Lower bounds from smaller clusters, for charges (+4, −1, −1, −2) of masses (∞, 1.5, 1.5, 1) in a plane

Four point charges move in a continuous plane, with H = Σ pᵢ²/2mᵢ + Σᵢ<ⱼ qᵢqⱼ/rᵢⱼ and ħ = 1. Particles 1 to 4 have charges +4, −1, −1, −2 and masses ∞, 1.5, 1.5, 1. E is the bottom of the spectrum, with identical particles symmetric in space. Labels such as 12 name groups of particles. Bound E by splitting H.

Bounds are rounded outwards (lower ones down, upper ones up). Gaps, and percentages of them, come from the printed numbers.

If H is split into pieces, E is at least the sum of their ground energies. An attraction −g/r with kinetic energy νk²/2, where the momentum k is conjugate to the separation, has the ground energy −2g²/ν. An isolated pair has ν = 1/mᵢ + 1/mⱼ:
attracting pairs | g | ν | energy alone
12, 13 | 4 | 2/3 | −48
14 | 8 | 1 | −128

Drop the repulsions (23, 24, 34) and divide each particle's kinetic energy equally among its attractions. Rounded down, the pairs get ν₁₂ = ν₁₃ = 2/3; ν₁₄ = 1, so E ≥ −2[2 × 16/(2/3) + 64/1] = −224.00. Letting each k mix in the other particles' momenta was found to gain under 2%.

A triple can also keep part of a repulsion. Each takes a positive part of the kinetic form, which fixes its three ν (rounded here, with their shares of the isolated values; the rest of each is spent in triples that lack that pair). Its energy is at least inf (hφ)/φ for its Hamiltonian h and any φ > 0 (Barta). Here log φ is a polynomial of 255 terms in compactified distances, and Bernstein expansions verify the infimum. With optimized shares:
123: potential −1.2/r₁₂ − 1.2/r₁₃ + 1/r₂₃, with ν₁₂ = 0.2202 (33%), ν₁₃ = 0.2202 (33%), ν₂₃ = 0.3884 (29%). Its pair 12 alone would have −13.08, and the triple is above −16.106.
124 (and likewise 134): potential −2.8/r₁₂ − 4/r₁₄ + 2/r₂₄, with ν₁₂ = 0.4448 (67%), ν₁₄ = 0.4999 (50%), ν₂₄ = 0.8827 (53%). Its pair 14 alone would have −64.01, and the triple is above −72.156.
So E ≥ −16.106 − 2 × 72.156 ≥ −160.42.

From above, 200 correlated Gaussians give E ≤ −158.06, in ball arithmetic. Relative to that energy:
pieces | E ≥ | gap | seconds
pairs, equal shares | −224.00 | 42% | –
triples | −160.42 | 1.5% | 77
Thus −160.42 ≤ E ≤ −158.06, from the row for triples. Triples close 96% of the gap that pairs leave.

The rest is uncertified. The triples' own trial energies add up to −159.27, so up to about 49% of their gap comes from bounding them, and the rest from the splitting. With the repulsions dropped, the best triples would give about −224. In the Gaussian state the repulsion is 8.32 (23) and 44.0 (24, 34), or 79% of the pairs' gap of 65.94. Each triple's mean in that state exceeds its bound. The last column is the loss, relative to |E|, of the best splitting without that triple and its copies.
triple | mean | excess, over all copies | loss without it
123 | −15.466 | 0.640 | 5.4%
124 (×2) | −71.300 | 1.712 | 33%

The relaxations' optimal ⟨1/r⟩, beside the Gaussian state's:
pairs | coupling | triples' optimum | Gaussians
12, 13 | −4 | 16 | 16.3
14 | −8 | 30 | 29.7
23 | +1 | 7.7 | 8.32
24, 34 | +2 | 11 | 11.0